Ground state of 16 particles with the Yukawa repulsion exp(−2r)/r on an open cylinder

16 identical classical particles lie on the cylinder ρ = 1, 0 ≤ z ≤ 8 (ρ is the distance from the z axis). Each of the 120 pairs adds v = exp(−2r)/r, with r the straight-line distance. Enclose the lowest energy E₀ over all configurations.

Bounds, including the cost of any other n, are rounded outwards (lower ones down, upper ones up). Gaps come from the printed bounds, and shares of the gap are rounded so that they add up.

The tangent in r² at r = 6.02 gives v ≥ 7.3742×10⁻⁶ − 1.7643×10⁻⁷r² (rounded outwards). All points lie in a ball of squared radius 17, so Σ_pairs r² ≤ 4352, and E₀ ≥ 0.0001. A regular 16-gon at ρ = 1 has the distances 0.39, 0.765, 1.111, 1.414, 1.663, 1.848, 1.962, 2. Unrounded, they give v = 1.174, 0.2827, 0.09752, 0.04179, 0.02161, 0.01344, 0.01008, 0.009158, so E₀ ≤ 26.4.

The best of 600 numerical descents (point group C2v), with its particles grouped by place on the meridian, and with distances and energies from the unrounded positions:
particles | ρ | z | azimuths φ (°) | nearest r | Σv within
3 | 1 | 0 | 0 112 236 | 1.66 to 1.77 | 0.05506
2 | 1 | 1.623 | 165 307 | 1.785 | 0.01194
1 | 1 | 2.36 | 56 | 1.785 | 0
1 | 1 | 3.051 | 236 | 1.844 | 0
2 | 1 | 4 | 125 347 | 1.872 | 0.01264
1 | 1 | 4.949 | 236 | 1.844 | 0
1 | 1 | 5.64 | 56 | 1.785 | 0
2 | 1 | 6.377 | 165 307 | 1.785 | 0.01194
3 | 1 | 8 | 0 112 236 | 1.66 to 1.77 | 0.05506
Pairs between rows add 0.35774. The total, verified and rounded up, gives E₀ ≤ 0.5044.

Let K(x, x′) = Σ_m K_m(s, s′) cos m(φ − φ′), s being the place on the meridian. If each K_m is a positive semidefinite form in a few functions of s, then Σ_ij K, with i = j included, is a sum of squares. Subtracting it and sharing the one-body terms among the pairs gives E₀ ≥ 120 min [v − 2K(x, x′) + W(x) + W(x′)] with W = −K(x, x)/15. With functions adapted to the trial configuration above, a semidefinite program picks K at sampled positions, and the minimum is then bounded rigorously on small cells that cover all positions. Its dual, the relaxed optimum, is a pair distribution that no configuration need have. The table gives its (uncertified) particle count and mean z in zones cut midway between the rows above. Gaps are relative to 16a|v′(a)| = 1.17, with a = 1.78 the median nearest distance.
functions for m = 0, 1, … | relaxed optimum | lower bound | gap | seconds
5 3 | 2.68 at 0.01, 2.31 at 1.32, 0.98 at 2.5, 1.52 at 3.05, 1.22 at 4.08, 1.33 at 5.03, 0.96 at 5.52, 2.32 at 6.68, 2.68 at 7.99 | 0.215 | 25% | 7.2
7 5 1 | 3.32 at 0.13, 1.71 at 1.62, 1.39 at 2.49, 0.59 at 3.19, 2.02 at 4, 0.66 at 4.87, 1.27 at 5.53, 1.72 at 6.36, 3.32 at 7.86 | 0.367 | 12% | 8.1
9 7 6 2 | 3.24 at 0.05, 1.43 at 1.66, 1.43 at 2.22, 0.87 at 3.11, 2.06 at 4, 0.91 at 4.9, 1.4 at 5.8, 1.5 at 6.38, 3.16 at 7.96 | 0.4741 | 2.6% | 8.1
13 11 10 7 4 | 2.96 at ≈0, 2.25 at 1.64, 0.5 at 2.35, 1.38 at 3.05, 1.8 at 4, 1.4 at 4.96, 0.55 at 5.7, 2.2 at 6.37, 2.96 at 8 | 0.4962 | 0.70% | 13
13 12 12 12 11 9 5 | 2.96 at ≈0, 2.27 at 1.66, 0.54 at 2.37, 1.39 at 3.09, 1.67 at 4, 1.42 at 4.92, 0.54 at 5.66, 2.25 at 6.35, 2.96 at 8 | 0.4994 | 0.43% | 31

Of the best kernel's gap of 0.0050 (with shares from unrounded values), 28% is the trial's Σ_ij K, led by m = 2 (13%) and m = 1 (7%). Passing from sampled positions to whole cells loses 25%, and the rest is pairs above the minimum.

The number n of particles with 0.75 < z < 7.25 is 10 in the trial and 10.08 in the best kernel's relaxed optimum. Once n is fixed, pairs with two, one or no particles there can have separate minima. For n = 10 a new kernel gives 45 × 0.0038271 + 60 × 0.0043399 + 15 × 0.0044749 ≥ 0.4997. One more kernel is made for n = 0 to 9 together and one for n = 11 to 16 together (67 s in all), and each n takes the best bound from any kernel, the earlier ones included:
n | E, at least
0 to 7 | 0.5632
8 | 0.5379
9 | 0.5137
10 | 0.4997
11 | 0.5102
12 | 0.5277
13 to 16 | 0.5439
Every ground state thus has n = 10, and any other n costs at least 0.0058 more. In all, 0.4997 ≤ E₀ ≤ 0.5044, a gap of 0.40% against the tangent's 43%.